Temple's bound for an excited level of an electron and 6 charges in a centred square pyramid

Centre 1 (charge 1) is at (0,0,0); centres 2–5 (charge −0.1) are at height z = 0, 4 from the z axis, at azimuths 0°, 90°, 180° and 270°; centre 6 (charge −0.1) is at (0,0,4). They are held fixed. An electron in ℝ³, at distances r₁, …, r₆ from them, has H = −½Δ − 1/r₁ + 0.1/r₂ + … + 0.1/r₆ in atomic units. We enclose the lowest level E that transforms like x²−y² under C₄v, about the centroid, from a trial function's mean ⟨H⟩ and variance σ².

Bounds are rounded outwards (lower ones down, upper ones up), and gaps come from the printed numbers. Each basis's ⟨H⟩ and Eckart's numerator are rounded up, and ρ and Eckart's denominator down.

The point group C₄v makes the sites within {2–5} equivalent. The distances, which the sums use unrounded, are
site | to 1 | to 2 | to 3 | to 4 | to 5 | to 6 | others' charge/distance, summed
1 | 0 | 4 | 4 | 4 | 4 | 4 | −0.125
2 | 4 | 0 | 5.66 | 8 | 5.66 | 5.66 | 0.184
6 | 4 | 5.66 | 5.66 | 5.66 | 5.66 | 0 | 0.179

All trial functions below have E's symmetry. If ρ is at most the next level of that symmetry, then ⟨(H−E)(H−ρ)⟩ ≥ 0, so E ≥ ⟨H⟩ − σ²/(ρ − ⟨H⟩) once ⟨H⟩ < ρ. Birman–Schwinger with N Sturmian shells on each of the 6 sites and a bounded tail certifies these floors under the first three such levels:
N | lowest | second | third | time
2 | −0.0556 | −0.0556 | −0.0556 | 3 ms
4 | −0.0202 | −0.0201 | −0.0201 | 50 ms
6 | −0.0138 | −0.0103 | −0.0103 | 0.1 s
8 | −0.0138 | −0.00782 | −0.00778 | 0.2 s
12 | −0.0138 | −0.00782 | −0.00774 | 0.6 s
13 | −0.01372 | −0.007814 | −0.007736 | 0.9 s
So take ρ = −0.00782.

Now give each site Gaussians with exponents 0.001×2.5ʲ, j = 0–32 for s, 0–16 for p, 0–7 for d and 2–5 for f, and keep their combinations of that symmetry; the interval integrals take 8.9 s. Temple uses the Ritz vector, and Lehmann's bound is Temple's maximized over the basis, which grows in j or in angular momentum, whichever gives the smaller σ². The split is the percentage of σ² within 0.4 of a site, from 0.4 to 4, and beyond 4 (uncertified).
basis | size | ⟨H⟩ | σ² ≤ | split | Temple | Lehmann | its gap/(−E)
s, j≤4 | 5 | −0.013674 | 5.35×10⁻⁶ | 24/61/15 | −0.01459 | −0.01390 | 1.6%
s, j≤7 | 8 | −0.013675 | 3.86×10⁻⁶ | 15/61/24 | −0.01434 | −0.01388 | 1.5%
sp, j≤7 | 24 | −0.013709 | 1.29×10⁻⁶ | 52/42/6 | −0.01393 | −0.01382 | 0.81%
sp, j≤11 | 36 | −0.0137093 | 6.80×10⁻⁷ | 19/69/12 | −0.013825 | −0.013776 | 0.49%
spd, j≤11 | 76 | −0.0137108 | 1.45×10⁻⁷ | 88/5/7 | −0.013736 | −0.013733 | 0.16%
spd, j≤16 | 91 | −0.01371080 | 3.89×10⁻⁸ | 44/25/31 | −0.0137175 | −0.0137164 | 0.041%
spd, j≤21 | 96 | −0.01371080 | 2.85×10⁻⁸ | 11/40/49 | −0.0137157 | −0.0137146 | 0.028%
spd, j≤26 | 101 | −0.01371080 | 2.75×10⁻⁸ | 6/42/52 | −0.0137155 | −0.0137144 | 0.026%
spdf, j≤26 | 125 | −0.01371081 | 2.70×10⁻⁸ | 9/46/45 | −0.0137154 | −0.0137141 | 0.024%
spdf, j≤32 | 131 | −0.01371081 | 2.69×10⁻⁸ | 9/46/45 | −0.0137154 | −0.0137140 | 0.023%
In the last row Temple's bound is 2.69×10⁻⁸/0.00589 ≈ 4.6×10⁻⁶ under ⟨H⟩, and beats the Sturmian floor −0.01372.

Raising the top exponent from 24 to 2328 divides σ² by 3.7 and lifts Temple's bound by 1.9×10⁻⁵, while the unrounded ⟨H⟩ moves by less than 10⁻⁹.

Leaving out some of the 131 functions moves the two unrounded bounds as follows:
left out | ⟨H⟩ rises by | Lehmann falls by
j>11 | <10⁻⁸ | 1.8×10⁻⁵
exponents up to 0.0025 | 0.00051 | 0.00023
p | 1.3×10⁻⁸ | 2.8×10⁻⁶
d | 5.2×10⁻⁷ | 4.7×10⁻⁵
f | 1.6×10⁻⁸ | 3.7×10⁻⁷
those on {1} | 7.7×10⁻⁸ | 2.2×10⁻⁵
those on {2–5} | 2.6×10⁻⁶ | 0.00015
those on {6} | <10⁻⁸ | 3.2×10⁻⁷

The second level's floor from N = 4, −0.0201, is under E itself and can't serve as ρ. With ρ = −0.0103 from N = 6, Temple's last gap would be 7.9×10⁻⁶ in place of 4.6×10⁻⁶. Lehmann's method with two levels under ρ = −0.00774 gives E ≥ −0.0138076, no gain. Its floor for the second level of this symmetry is no better than the Sturmian one, which, with the second Ritz value, puts that level in [−0.0078140, −0.0078095], which is [0.0058968, 0.0059045] above E. By Eckart's inequality, at most (⟨H⟩ − E)/(ρ − E) ≤ 3.2×10⁻⁶/0.00589 ≤ 0.00055 of the last Ritz vector's squared norm lies outside the true state. Altogether −0.013714 ≤ E ≤ −0.01371081.